The monomer–dimer gas on the stacked honeycomb lattice

The infinite stacked honeycomb lattice has sites A and B in each cell (r₁,r₂,r₃). The bonds are A–A(0,0,1), A–B, A–B(−1,0,0), A–B(0,−1,0), B–B(0,0,1) and their translates, where a bare letter means cell 0. Dimers cover bonds, no two sharing a site, with activity z = 1. Bound the pressure p = lim (ln Z)/N per site.

Bounds are rounded outwards (lower ones down, upper ones up). Gaps and percentages come from the printed numbers.

By Heilmann–Lieb the matching polynomial's roots are real, with squares x ≤ 4(5 − 1) = 16. So p is the mean of g(x) = ½ ln(1 + x), whose derivatives alternate in sign. By Godsil, ⟨xᵏ⟩ counts closed walks of length 2k on the tree of self-avoiding paths.

From any site, the paths of 1, 2, … steps number 5, 20, 80, 308, 1196, and the closed walks of 2, 4, … steps 5, 5² + 5×4 = 45, 5³ + 2×5×20 + 5×4² + 80 = 485, then 5713 and 70965.
With three rings of 4 bonds per cell, the mean first departs from that on the tree of all non-reversing paths at k = 4: 5725 − 8×3/2 = 5713.

For k = 0, 1, …, the moments mₖ = ⟨xᵏ⟩ begin 1, 5, 45, 485, 5713, 70965, 913233, 12053025. The means of (16 − x)xᵏ begin 11, 35, 235, 2047, 20443, 222207.

A Gauss, Radau or Lobatto rule replaces the spectrum by a few weighted nodes with the same moments up to order K, fixing none, one or both ends of x's range as nodes. The others are the roots of a polynomial that is orthogonal under the weight which vanishes at those ends. The rule integrates a Hermite interpolant of g, whose remainder has one sign, so rules with a node at 0 give lower bounds and the others upper bounds.
K = 1: Lobatto gives (11/16) g(0) + (5/16) g(16), so p ≥ 0.442.
   Gauss gives g(5), so p ≤ 0.896.
K = 2: Radau gives (4/9) g(0) + (5/9) g(9), so p ≥ 0.639.
   Radau gives (121/141) g(35/11) + (20/141) g(16) ≈ 0.614 + 0.201, so p ≤ 0.815.
K = 3: Lobatto gives (17/47) g(0) + (343/611) g(47/7) + (1/13) g(16) ≈ 0 + 0.573 + 0.109, so p ≥ 0.682.
   Gauss, from the roots of x² − 13x + 20, gives 0.6590 g((13 − √89)/2) + 0.3410 g((13 + √89)/2) ≈ 0.337 + 0.427, so p ≤ 0.764.
K = 4: Radau, from the roots of 20x² − 337x + 1093, gives (308/1093) g(0) + 0.4891 g(4.384) + 0.22908 g(12.466) ≈ 0 + 0.4117 + 0.2978, so p ≥ 0.709.
   Radau, from the roots of 340x² − 3573x + 4105, gives 0.5714 g(1.313) + 0.3833 g(9.196) + 0.04532 g(16) ≈ 0.240 + 0.445 + 0.064, so p ≤ 0.749.
K = 5: Lobatto, from the roots of 4105x² − 58615x + 153474, gives 0.2449 g(0) + 0.45046 g(3.454) + 0.27636 g(10.83) + 0.028287 g(16) ≈ 0 + 0.336 + 0.341 + 0.040, so p ≥ 0.717.
   Gauss, from the roots of 385x³ − 7995x² + 40641x − 30155, gives 0.4719 g(0.8917) + 0.3652 g(6.634) + 0.1629 g(13.24) ≈ 0.1504 + 0.3712 + 0.2163, so p ≤ 0.738.
K = 6: Radau, from the roots of 30155x³ − 742205x² + 5137780x − 8701238, gives 0.2053 g(0) + 0.3926 g(2.512) + 0.2808 g(8.357) + 0.1213 g(13.74) ≈ 0 + 0.2466 + 0.3140 + 0.1632, so p ≥ 0.723.
   Radau, from the roots of 150341x³ − 2727619x² + 11725500x − 7013642, gives 0.4219 g(0.7112) + 0.3531 g(5.495) + 0.2068 g(11.94) + 0.01821 g(16) ≈ 0.1133 + 0.3303 + 0.2647 + 0.0258, so p ≤ 0.735.

Gaps are relative to the last row's midpoint, p ≈ 0.729, and some odd K are skipped.
K | p ≥ | p ≤ | gap/p
6 | 0.723 | 0.735 | 1.6%
7 | 0.7257 | 0.7314 | 0.78%
8 | 0.7273 | 0.7304 | 0.43%
10 | 0.72833 | 0.72924 | 0.12%
12 | 0.72863 | 0.72891 | 0.038%
These rules and 12 exact moments took 0.8 s. The Mayer series begins 5/2 − 45/4 + 485/6 − 5713/8 ≈ −642.0, with growing terms. At K = 8, knowing only x ≤ 32 gives p ≤ 0.7310, and having no ceiling p ≤ 0.7314, which multiply the gap by 1.2 and 1.3.

The covered share of the sites is ρ = ⟨zx/(1 + zx)⟩. Its derivatives in x alternate too, and the rules without the top node are Padé approximants. These are the first few.
ρ ≤ 5z/(1 + 5z) ≤ 0.8334
ρ ≥ 5z/(1 + 9z) = 0.5000
ρ ≤ (5z + 20z²)/(1 + 13z + 20z²) ≤ 0.7353
ρ ≥ (100z + 785z²)/(20 + 337z + 1093z²) ≥ 0.6103
ρ ≤ (1925z + 22650z² + 30155z³)/(385 + 7995z + 40641z² + 30155z³) ≤ 0.6913
K = 12 gives 0.6623 ≤ ρ ≤ 0.6642. The Bethe approximation, which ignores rings, gives p ≈ 0.72784, and that lies 0.11% of p below the lower bound. As z → ∞, the upper rule for ½⟨ln x⟩ puts the entropy of close-packed dimers at most 0.4460 per site, where the Brègman–Kahn–Lovász bound ln(5!)/10 is 0.4788.